Lower bounds from smaller clusters, for a trion on a neutral donor with hole mass 12 and electron mass 1 in a plane

Five point charges move in a continuous plane, with H = Σ pᵢ²/2mᵢ + Σᵢ<ⱼ qᵢqⱼ/rᵢⱼ and ħ = 1. Particles 1 to 5 have charges +1, +1, −1, −1, −1 and masses ∞, 12, 1, 1, 1. E is the bottom of the spectrum. No exclusion principle is imposed, as if identical particles were bosons or all had different internal states. Labels such as 13 name groups of particles. Bound E by splitting H.

Bounds are rounded outwards (lower ones down, upper ones up). Gaps, and percentages of them, come from the printed numbers.

If H is split into pieces, E is at least the sum of their ground energies. An attraction −g/r with kinetic energy νk²/2, where the momentum k is conjugate to the separation, has the ground energy −2g²/ν. An isolated pair has ν = 1/mᵢ + 1/mⱼ:
attracting pairs | g | ν | energy alone
13, 14, 15 | 1 | 1 | −2
23, 24, 25 | 1 | 13/12 | −24/13

Drop the repulsions (12, 34, 35, 45) and divide each particle's kinetic energy equally among its attractions. Rounded down, the pairs get ν₁₃ = ν₁₄ = ν₁₅ = 0.5; ν₂₃ = ν₂₄ = ν₂₅ = 0.5277, so E ≥ −2[3 × 1/0.5 + 3 × 1/0.5277] ≥ −23.371. Tuning the shares was found to gain under 1%.

Any combination Σcₙpₙ with cⱼ − cᵢ = 1 (and c₁ = 0) is conjugate to the separation of i and j. A semidefinite program picks
k₁₃ = 0.118p₂ + p₃ + 0.05p₄ + 0.05p₅, ν₁₃ = 0.584
k₁₄ = 0.118p₂ + 0.05p₃ + p₄ + 0.05p₅, ν₁₄ = 0.584
k₁₅ = 0.118p₂ + 0.05p₃ + 0.05p₄ + p₅, ν₁₅ = 0.584
k₂₃ = −0.18p₂ + 0.82p₃ − 0.063p₄ − 0.063p₅, ν₂₃ = 0.605
k₂₄ = −0.18p₂ − 0.063p₃ + 0.82p₄ − 0.063p₅, ν₂₄ = 0.605
k₂₅ = −0.18p₂ − 0.063p₃ − 0.063p₄ + 0.82p₅, ν₂₅ = 0.605
To three decimals, Σνk² is 0.083p₂² + 0.999p₃² + 0.999p₄² + 0.999p₅², and twice the kinetic energy is 0.083p₂² + p₃² + p₄² + p₅². Unrounded, the latter minus the former is positive semidefinite. So E ≥ −2[3 × 1/0.584 + 3 × 1/0.605] ≥ −20.192.

A triple can also keep part of a repulsion. Each takes a positive part of the kinetic form, which fixes its three ν (rounded here, with their shares of the isolated values; the rest of each is spent in triples that lack that pair). Its energy is at least inf (hφ)/φ for its Hamiltonian h and any φ > 0 (Barta). Here log φ is a polynomial of 255 terms in compactified distances, and Bernstein expansions verify the infimum. With optimized shares:
134 (and likewise 135, 145): potential −0.39/r₁₃ − 0.39/r₁₄ + 0.48/r₃₄, with ν₁₃ = 0.2513 (25%), ν₁₄ = 0.2513 (25%), ν₃₄ = 0.4618 (23%). Its pair 13 alone would have −1.211, and the triple is above −1.2273.
234 (and likewise 235, 245): potential −0.39/r₂₃ − 0.39/r₂₄ + 0.52/r₃₄, with ν₂₃ = 0.2513 (23%), ν₂₄ = 0.2513 (23%), ν₃₄ = 0.0848 (4.2%). Its pair 23 alone would have −1.211, and the triple is above −1.2185.
123 (and likewise 124, 125): potential −0.22/r₁₃ − 0.22/r₂₃ + (1/3)/r₁₂, with ν₁₃ = 0.1937 (19%), ν₂₃ = 0.1948 (18%), ν₁₂ < 0.0001. Its pair 13 alone would have −0.4997, and the triple is above −0.5101.
So E ≥ −3 × 1.2273 − 3 × 1.2185 − 3 × 0.5101 ≥ −8.868.

From above, 300 correlated Gaussians give E ≤ −5.210, in ball arithmetic. Relative to that energy:
pieces | E ≥ | gap | seconds
pairs, equal shares | −23.371 | 349% | –
pairs, mixed momenta | −20.192 | 288% | 0.03
triples | −8.868 | 70% | 79
Thus −8.868 ≤ E ≤ −5.210, from the row for triples. Triples close 76% of the gap that pairs leave.

The rest is uncertified. The triples' own trial energies add up to −8.770, so up to about 2.7% of their gap comes from bounding them, and the rest from the splitting. With the repulsions dropped, the best triples would give about −18.9. In the Gaussian state the repulsion is 2.23 (12) and 4.80 (34, 35, 45), or 47% of the pairs' gap of 14.982. Each triple's mean in that state exceeds its bound. The last column is the loss, relative to |E|, of the best splitting without that triple and its copies.
triple | mean | excess, over all copies | loss without it
134 (×3) | −0.8104 | 1.2507 | 45%
234 (×3) | −0.7012 | 1.5519 | 45%
123 (×3) | −0.2254 | 0.8541 | 44%

The relaxations' optimal ⟨1/r⟩, beside the Gaussian state's:
pairs | coupling | pairs' optimum | triples' optimum | Gaussians
12 | +1 | dropped | 1.1 | 2.23
13, 14, 15 | −1 | 6.85 | 3.1 | 2.98
23, 24, 25 | −1 | 6.61 | 3.1 | 2.84
34, 35, 45 | +1 | dropped | under 0.01 | 1.60